Searching for the best lower bound from a fixed number of operators: 8 electrons in 6 orbitals of the molecule CN=N[SiH3]

The molecule CH₆N₂Si (SMILES CN=N[SiH3], with its heavy atoms numbered from the left). Bond lengths in Å: N2–N3 1.23; N3–Si 1.72. We keep 8 electrons in 6 atom-centred combinations of RHF/cc-pVDZ orbitals, and freeze the other 32. They are 1 = sp(N3→Si), 2 = sp(Si→N3), 3 = sp(N2), 4 = sp(N3), 5 = p(N2), 6 = p(N3).

Let a_p and b_p remove an up and a down electron from orbital p, and E_pq = a_p†a_q + b_p†b_q. Then H = Σ h_pq E_pq + ½ Σ (pq|rs) (E_pq E_rs − δ_qr E_ps) is defined by these rounded integrals, with h_pq = h_qp and (pq|rs) = (qp|rs) = (rs|pq). Any others are set to zero. That can drop small repulsion integrals, apart from their mean field, which we add to h. With that and the rounding, this H is only a model of the active space. Energies are in millihartree.
h11 = −4110, h22 = −2253, h33 = −3433, h44 = −3779, h55 = −3338, h66 = −3827, h12 = −488, h13 = −37, h14 = −134, h23 = −9, h24 = −117, h34 = 134, h56 = −91
(11|11) = 880, (11|22) = 404, (11|33) = 307, (11|44) = 600, (11|55) = 335, (11|66) = 669, (22|22) = 419, (22|33) = 212, (22|44) = 311, (22|55) = 217, (22|66) = 327, (33|33) = 780, (33|44) = 295, (33|55) = 643, (33|66) = 329, (44|44) = 722, (44|55) = 333, (44|66) = 615, (55|55) = 719, (55|66) = 376, (66|66) = 705
(12|12) = 22, (14|14) = 46, (16|16) = 75, (24|24) = 13, (26|26) = 8, (35|35) = 78, (46|46) = 61, (56|56) = 7
(11|12) = 39, (11|13) = −7, (11|14) = 26, (11|23) = −8, (11|34) = −4, (11|56) = −20, (22|12) = 34, (22|13) = −4, (22|14) = 7, (22|23) = −11, (22|24) = −22, (33|12) = 14, (33|14) = −20, (33|23) = 8, (33|34) = −5, (33|56) = −20, (44|12) = 13, (44|13) = 7, (44|14) = 43, (44|23) = −5, (44|24) = 31, (44|34) = −8, (44|56) = −17, (55|12) = 13, (55|13) = 5, (55|14) = −20, (55|23) = 5, (55|24) = 4, (55|34) = −11, (55|56) = −15, (66|12) = 20, (66|14) = 22, (66|23) = −4, (66|24) = 15, (66|34) = −12, (66|56) = −14
(12|24) = −5, (14|24) = 5, (14|34) = 5, (14|56) = −6, (15|16) = −7, (15|46) = −6, (16|26) = 10, (16|35) = 6, (16|45) = −6, (16|46) = 33, (26|35) = 4, (26|46) = 9, (35|36) = −8, (36|46) = −4, (45|46) = −5

E₀ is the lowest energy of this finite-basis H for 8 electrons with total spin 0. ⟨H⟩ is linear in the moments γ_pq = ⟨E_pq⟩ and Γ(pq|rs) = ⟨E_pq E_rs⟩ − δ_qr γ_ps, the spin-free one- and two-electron reduced density matrices (RDMs). As H is real, we can take the state to be real, with γ_pq = γ_qp and Γ(pq|rs) = Γ(rs|pq) = Γ(qp|sr). Minimizing ⟨H⟩ over all values of the moments that meet a chosen set of necessary conditions is a semidefinite program, and gives a lower bound (the variational 2-RDM method, or bootstrap).

Our operators are the excitations E_pq, the triplet excitations M_pq = √6 b_p†a_q, the singlet pairs S_pq = b_q a_p + b_p a_q, the triplet pairs T_pq = √6 a_q a_p, the hole pairs S† and T†, and c_p = √2 a_p and c†. The square roots only clear fractions. Averaging a state over all directions of its spin leaves γ and Γ unchanged, so we always do so, for trial states too. Then γ and Γ determine the averages of our operators' products. Normal ordering gives
⟨M_pq†M_rs⟩ = 3δ_pr γ_qs − Γ(qp|rs) − 2Γ(qs|rp)
⟨S_pq†S_rs⟩ = Γ(pr|qs) + Γ(ps|qr)
For holes, add 2δ_pq w_rs + 2δ_rs w_pq − δ_ps w_rq − δ_rq w_ps to each Γ(pq|rs), where w = δ − γ.

The N-representability conditions that we impose are:
- Sum rules, two for the number of electrons and one for the total spin: Σ γ_pp = 8, Σ_r Γ(pq|rr) = 7γ_pq and Σ_r Γ(pr|rq) = −2γ_pq.
- Box bounds: 0 ≤ γ_pp ≤ 2, 0 ≤ Γ(pp|qq) ≤ 4, and any other γ is within ±1 and Γ within ±2.
- ⟨A†A⟩ ≥ 0 for each single operator A above.
- The square O†O has ⟨O†O⟩ ≥ 0 for every real combination O of the operators in a chosen basis, so that their moment matrix ⟨A†B⟩ is positive semidefinite. It has a block for each type of operator, and the constant 1 counts as type E. Complete blocks give the P (S, T), Q (S†, T†) and G (E, M) conditions.

This H is small enough to diagonalize, so we do that first. To make a trial state, we take the main kets of the exact lowest state, and optimize and round their amplitudes. This trial state, which we don't normalize, gives an upper bound. In its kets, pq creates the singlet pair a_p†b_q† + a_q†b_p†, and pp creates a_p†b_p†.
ψ = 100|11 33 44 56⟩ + 68|11 33 44 66⟩ + 68|12 33 44 56⟩ + 66|11 33 44 55⟩ + 51|12 33 44 66⟩ + 37|12 33 44 55⟩ + 32|22 33 44 56⟩ + 28|22 33 44 66⟩ + 16|22 33 44 55⟩ − 6|11 44 55 66⟩ − 5|12 44 55 66⟩ − 4|11 33 55 66⟩ + 4|16 25 33 44⟩ − 4|33 44 55 66⟩ − 3|22 44 55 66⟩ − 2|11 22 33 56⟩ − 2|12 33 55 66⟩ − 2|14 22 33 56⟩ − 2|14 22 33 66⟩ − |11 26 33 45⟩ − |13 22 44 56⟩ − |13 44 55 66⟩ − |14 22 33 55⟩ + |14 33 55 66⟩
Its energy is U ≈ −17447.830, and its correlation energy, counted from the determinant of its most occupied natural orbitals, is 47. The orbitals hold 1.45, 0.55, 2.00, 2.00, 0.95 and 1.06 electrons, each rounded separately. By the gap we mean U minus the lower bound, and by a gain or loss a rise or fall of the lower bound. We also solve with complete blocks beforehand, and use that bound and E₀ to judge our progress and decide when to stop.

We start with these operators in the basis:
Complete blocks: E, S, T†
The bound is then −17469.13.

We may add 11 operators, and want the smallest gap. We first choose them greedily. At each step we look for single operators or small groups that would rule out the current minimizer, and shortlist them, mainly by cheap estimates that use ψ. We try each candidate by solving again, and keep the one that raises the bound most per operator. Those that we show or work through are picked afterwards: the winner, and a sample that favours large gains and violations. Choices are made before rounding, and ties or very near ties are broken arbitrarily. Gains, losses and computed bounds follow from the rounded gaps, so a very small gain or loss shows as zero. Moments, matrix entries, weights and other diagnostics are each rounded from unrounded values, so they can disagree in the last digits, or show as zero when small. Numbers are computed in floating point unless they are called proved. Proved bounds are rounded outwards, and the windows between them come from the printed numbers, as do percentages. By the minimizer we mean the optimal moments, taken near their analytic centre if they aren't unique.

The dual solution is a certificate: it writes ⟨H⟩ as the bound plus nonnegative terms, such as weighted squares. A term's slack is its value in ψ, so the slacks add up to the gap and show where the bound, or ψ, falls short. In a tight certificate, an operator's square can therefore have a large weight only if the operator nearly annihilates ψ. A certificate's split into squares isn't unique, so squares that we quote in different places can come from different splits. If a square averages to −v at the minimizer, forcing it up to zero should raise the bound by about kv²/2, where k is its stiffness. A new operator often gains more than that, since it allows other squares too. One extra solve gives the stiffness of every square: 1/k = gᵀ(∇²Φ)⁻¹g, where g is the gradient of that average with respect to the independent moments, and Φ = −μ Σ log det is the interior-point solver's barrier, summed over the blocks and scalar inequalities, at the central path's point with μ = gap/200.

Step 1. The gap is 21.30. We try 12 candidates, and show 8.
The off-diagonal moments that lower the minimizer's energy most, relative to ψ, are Γ(35|35) = −0.14 (−0.03 in ψ; coefficient 78 in ⟨H⟩, counting every term with this moment), γ34 = −0.025 (0.000 in ψ; coefficient 268 in ⟨H⟩) and Γ(46|46) = −0.11 (−0.01 in ψ; coefficient 61 in ⟨H⟩).
add | lowest eigenvector of the enlarged matrix | eigenvalue −v | eigenvector's square in ψ | k | kv²/2 | gain
M11, M12 | 0.9 M12 − 0.4 M11 | −0.041 | 0.0091 | 1100 | 0.92 | 1.57
M34, M65, M66 | 0.7 M65 + 0.5 M34 − 0.4 M66 | −0.11 | 0.009 | 220 | 1.3 | 1.97
S11†, S12† | 0.9 S11† + 0.4 S12† | −0.031 | 0.0048 | 5100 | 2.5 | 1.84
S33†, S55† | 0.9 S33† + 0.3 S55† | −0.10 | 0.047 | 400 | 2.0 | 3.47
S33†, S55†, S56† | 0.7 S33† + 0.6 S55† + 0.3 S56† | −0.18 | 0.008 | 180 | 2.9 | 4.87
S35†, S45†, S46† | 0.7 S46† − 0.6 S35† − 0.3 S45† | −0.076 | 0.0004 | 520 | 1.5 | 2.35
S44†, S56†, S66† | 0.7 S66† + 0.6 S44† + 0.3 S56† | −0.19 | 0.006 | 140 | 2.5 | 3.49
S55†, S56† | 0.8 S55† + 0.6 S56† | −0.048 | 0.0036 | 860 | 1.0 | 0.88
We keep S33† and S55†. To see why S33† and S55† go together, note that S33†|12 44 55 66⟩ = S55†|12 33 44 66⟩. These kets have amplitudes −5 and 51 in ψ, so they cancel in S33† + 0.098 S55†. Its square averages to 0.000040 in ψ, against 0.0066 for S33† alone. The new certificate has S55† in the square of S33† + 0.15 S55†, with weight 88, and its cross terms with S55† supply 53 of the coefficient 78 of Γ(35|35) in ⟨H⟩.

Step 2. The gap is 17.83. We try 18 candidates, and show 9.
Terms with most slack, taking at most one from each block: the square of E16 + 0.98 E46 + 0.51 E26 − 0.48 E45 + … with weight 62 has 3.8; the square of S22 − 0.92 S56 + 0.81 S55 − 0.78 S12 + … with weight 25 has 2.8.
(a) The minimizer has Γ(46|46) = −0.10 (−0.01 in ψ; coefficient 61 in ⟨H⟩) and Γ(44|44) = 1.93 (2.00 in ψ). For A = S66†, B = S44† and C = S56†,
⟨A†A⟩ = 4 − 4γ66 + 2Γ(66|66) = 0.45
⟨A†B⟩ = 2Γ(46|46) = −0.20, ⟨B†B⟩ = 4 − 4γ44 + 2Γ(44|44) = 0
⟨A†C⟩ = −2γ56 + 2Γ(56|66) = −0.87, ⟨B†C⟩ = 2Γ(45|46) = 0.11, ⟨C†C⟩ = 2 − γ55 − γ66 + Γ(55|66) + Γ(56|65) = 1.35
So O = A + 0.9B + 0.5C has ⟨O†O⟩ = −0.34, against 0.012 in ψ.
Adding S44†, S56† and S66† would give the enlarged matrix the lowest eigenvalue −0.23, whose eigenvector's square has stiffness 87, which suggests a gain of 2.3. They gain 4.53, and separately they gain 0.30, 1.40 and 0.03.
(b) The minimizer has Γ(11|22) = 0.494 (0.44 in ψ), Γ(12|21) = 0.473 (0.439 in ψ; coefficient 22 in ⟨H⟩), γ11 = 1.44, γ12 = 0.878, γ22 = 0.565, Γ(11|11) = 0.96 and Γ(11|12) = 0.664. For O = M12 − 0.4 M11,
⟨O†O⟩ = [3γ22 − 2Γ(11|22) − Γ(12|21)] + 0.16[3γ11 − 3Γ(11|11)] − 0.8[3γ12 − 3Γ(11|12)] = 0.234 + 0.230 − 0.514 = −0.050, against 0.017 in ψ.
Adding M11 and M12 would give eigenvalue −0.041 and stiffness 1200, so we expect 1.0. They gain 1.56.
(c) The minimizer has Γ(56|56) = 0.22 (0.30 in ψ; coefficient 7 in ⟨H⟩) and Γ(56|66) = 0.46 (0.50 in ψ; coefficient −28 in ⟨H⟩). For A = S56†, B = S66† and C = S55†,
⟨A†A⟩ = 2 − γ55 − γ66 + Γ(55|66) + Γ(56|65) = 1.35
⟨A†B⟩ = −2γ56 + 2Γ(56|66) = −0.87, ⟨B†B⟩ = 4 − 4γ66 + 2Γ(66|66) = 0.45
⟨A†C⟩ = −2γ56 + 2Γ(55|56) = −1.00, ⟨B†C⟩ = 2Γ(56|56) = 0.44, ⟨C†C⟩ = 4 − 4γ55 + 2Γ(55|55) = 0.67
So O = A + 0.9B + 0.7C has ⟨O†O⟩ = −0.37, against 0.005 in ψ.
Adding S56† and S66† would give eigenvalue −0.16 and stiffness 320, so we expect 4.1. They gain 2.84, and separately they gain 1.40 and 0.03.
Gains from other candidates: S24† → 0.02; S35† and S36† → 2.46; S35†, S36† and S46† → 3.16; S35† and S46† → 1.24; S44† → 0.30; S66† → 0.03.
We keep S44†, S56† and S66†. The operator S56† + 1.1 S66† puts an electron into the bonding combination of p(N2) and p(N3), φ5 + 1.1φ6 (where φ_p is orbital p), which already holds 1.92 electrons. So its square averages to only 0.16 in ψ, against 1.4 for S56† alone. The new certificate has S56† in the square of S56† + 0.99 S66† + 0.59 S55† + 0.17 S44† + …, with weight 13, and its cross terms with S56† supply −85 of the coefficient −182 of γ56 in ⟨H⟩.

In tables, O combines the new operators, and perhaps some already in the basis, so that its square has a negative average at the minimizer.

Steps 3 to 5, showing only what we keep:
step | gap | add | O | ⟨O†O⟩ | in ψ | gain
3 | 13.30 | S11†, S12†, S14† | S11† + 0.5 S12† + 0.3 S14† + 0.3 S66† | −0.10 | 0.034 | 6.08
4 | 7.22 | S22† | S12† + 0.8 S11† + 0.5 S22† | −0.016 | 0.022 | 0.71
5 | 6.51 | S16†, S26† | S16† + 0.5 S26† | −0.022 | 0.0049 | 0.94

With 11 operators added, the bound is −17453.40 and the gap is 5.57.

Later choices can make earlier ones redundant, so we next try swaps. We take out each of the added operators in turn, try up to 20 likely others in its place, and list the best of them. For up to seven rounds we make the best swap, unless it gains very little. After the first round, a table may show only the best swap and a random sample of the others.

Swap 1. The gap is 5.57.
Off the diagonal, the energy is lowered most by γ24 = 0.032 (0.017 in ψ; coefficient −234 in ⟨H⟩), Γ(16|61) = −0.805 (−0.779 in ψ; coefficient 75 in ⟨H⟩) and γ34 = −0.005 (0.000 in ψ; coefficient 268 in ⟨H⟩).
take out | gap without it | put in | gap then
S11† | 10.00 | S24† | 9.35
S12† | 9.60 | S24† | 9.20
S14† | 8.23 | S24† | 6.20
S16† | 6.51 | S24† | 6.14
S22† | 6.21 | S25† | 5.80
S26† | 6.51 | S24† | 6.14
S33† | 9.62 | S24† | 8.99
S44† | 9.10 | S24† | 8.48
S55† | 8.86 | S24† | 7.96
S56† | 10.25 | S24† | 9.22
S66† | 11.30 | S24† | 10.58
These swaps would gain very little, if anything, so we stop.

A greedy search favours the blocks that it has already opened. So for each block that lacks more than 6 operators at the start, we also try filling it first, and using the others only once it stops gaining. In both stages we undo any last steps that gain little per operator. These are the operators picked, with the gap after each:
Block M first: M11 and M12 → 19.73; M56 → 18.61; M34, M65 and M66 → 15.75; M21 → 15.04; M41 → 14.54; M22 → 14.14; M43 → 13.84; M42 → 13.61.
Block S† first: we end with the same operators as the greedy search.
Block T first: we find no operator or small group in it that is worth adding.
We also try a beam search, with a tighter shortlist. It extends each basis by only its most promising candidates, and keeps the best four such bases of each size, counting those with equal gaps as one. It ends with the same operators as the greedy search.

We can also work downwards, by completing blocks and then repeatedly dropping the new operators that the certificate needs least, until few enough are left:
blocks completed | new operators | gap with them all | left after pruning | gap
S† | 21 | 3.51 | S11†, S12†, S14†, S16†, S22†, S26†, S33†, S44†, S55†, S56†, S66† | 5.57
all | 84 | 2.430 | M12, M21, M22, M56, S11†, S12†, S33†, S44†, S55†, S56†, S66† | 7.52
We also try completing block M or block T, but even that doesn't beat the greedy choice, so we don't prune them.

The greedy choice is still the best that we kept, with a gap of 5.57.

Completing every block, which gives all of P, Q and G, would leave a gap of 2.430. Adding the T1 and T2 conditions as well, ⟨O†O + OO†⟩ ≥ 0 for every cubic O, would leave 0.626.

The sum-of-squares certificate for the conditions that we chose, rounded to rational numbers and verified in exact arithmetic, proves E₀ ≥ −17453.41. These are some of its main squares:
weight | operator | slack
236 | E55 + 0.56 E33 + 0.43 E65 − 2.2 + … | 0.4
144 | E12 − 0.74 E11 + 0.73 E22 − 0.37 E21 + … | 0.4
69 | S11† + 0.84 S12† + 0.26 S22† + 0.19 S66† + … | 0.2
45 | S22 − 0.92 S12 + 0.31 S11 − 0.25 S24 + … | 0.2
34 | E22 + 0.84 E11 + 0.47 E33 − 2.93 + … | 0.3
22 | S56 − 0.86 S55 − 0.65 S66 − 0.13 S24 + … | 0.2
The operator E12 − 0.6 E11 takes an electron from the antibonding combination of sp(Si→N3) and sp(N3→Si), φ2 − 0.6φ1, which holds only 0.011 electrons. So its square averages to only 0.020 in ψ, against 1.0 for E12 alone.
The operator S11† + 0.6 S12† puts an electron into the bonding combination of sp(N3→Si) and sp(Si→N3), φ1 + 0.6φ2, which already holds 1.99 electrons. So its square averages to only 0.013 in ψ, against 0.22 for S11† alone.
The operator S22 − 0.6 S12 takes an electron from the antibonding combination of sp(Si→N3) and sp(N3→Si), φ2 − 0.6φ1, which holds only 0.011 electrons. So its square averages to only 0.014 in ψ, against 0.22 for S22 alone.

With the trial state, we have proved −17453.41 ≤ E₀ ≤ −17447.83, a window of 5.58, or 12% of ψ's correlation energy. Our earlier diagonalization gave E₀ ≈ −17448.44, so the lower bound is off by 4.97 and the upper by 0.61.